The Neumann gap of an octomino

· · A ·
B C D E
F G H ·

With ∂ψ/∂n = 0 on the boundary of these 8 unit squares, the continuum −∇² has λ₁ = 0. Bound λ₂. Does the Payne–Weinberger bound for convex regions survive?

Bounds are rounded outwards (lower ones down, upper ones up). Widths come from the printed bounds.

Let m be the mean of ψ on a square. Over adjacent pairs, Σ(m − m′)² ≤ ∫|∇ψ|², and the variance within the squares is at most ∫|∇ψ|²/π². Adding the variances between and within them gives 1/λ₂ ≤ 1/a + 1/π², where a is the gap of the squares' graph Laplacian.

Dropping BF and DH leaves a tree. Join every pair of squares by its path. By Cauchy–Schwarz, 8/a is at most the largest total length of the paths through one link.

link | smaller side | sizes | each side's summed distances to it | total length
CD | ADE | 3, 5 | 2, 6 | 3×5 + 5×2 + 3×6 = 43
CG | FGH | 3, 5 | 2, 6 | 3×5 + 5×2 + 3×6 = 43
AD | A | 1, 7 | 0, 12 | 7 + 12 = 19
DE | E | 1, 7 | 0, 12 | 7 + 12 = 19
FG | F | 1, 7 | 0, 12 | 7 + 12 = 19
GH | H | 1, 7 | 0, 12 | 7 + 12 = 19
BC | B | 1, 7 | 0, 10 | 7 + 10 = 17

So a ≥ 8/43 and λ₂ ≥ 0.182. The full Laplacian has the diagonal (1, 2, 3, 4, 1, 2, 3, 2). With 0.518 taken off it, the pivots are 0.482, 1.48, 1.81, 0.854, −0.689, 0.669, 0.014, 2.16. Only E's is negative, so a > 0.518 and λ₂ ≥ 0.492. From above, try a bilinear ψ with these corner values:

  ·   ·  18  16   ·
−18 −12   7  16  19
−18 −12   0  11  20
−18 −13  −2   3   ·

Summed from A to H, ∫|∇ψ|² = (376 + 216 + 1564 + 820 + 276 + 184 + 808 + 570)/6 = 2407/3, ∫ψ² = (7468 + 8208 + 1420 + 3010 + 9930 + 8464 + 2044 + 600)/36 = 10286/9 and ∫ψ = 1. Without its mean, ψ gives λ₂ ≤ 0.703. On triangles of diameter h, Crouzeix–Raviart elements with Liu's correction, and conforming linear ones, give these lower and upper bounds:

h | edges | lower | upper | width/upper | time
1 | 55 | 0.550 | 0.701 | 22% | 6 ms
1/2 | 206 | 0.595 | 0.650 | 8.5% | 10 ms
1/4 | 796 | 0.611 | 0.632 | 3.3% | 20 ms
1/8 | 3128 | 0.6177 | 0.6254 | 1.2% | 0.1 s (also bounding λ₃ to λ₆)

The farthest corners are 4 apart across and 2 in height. For a convex region, Payne and Weinberger would give λ₂ ≥ π²/20 = 0.493. Here it happens to hold, since λ₂ ≥ 0.6177.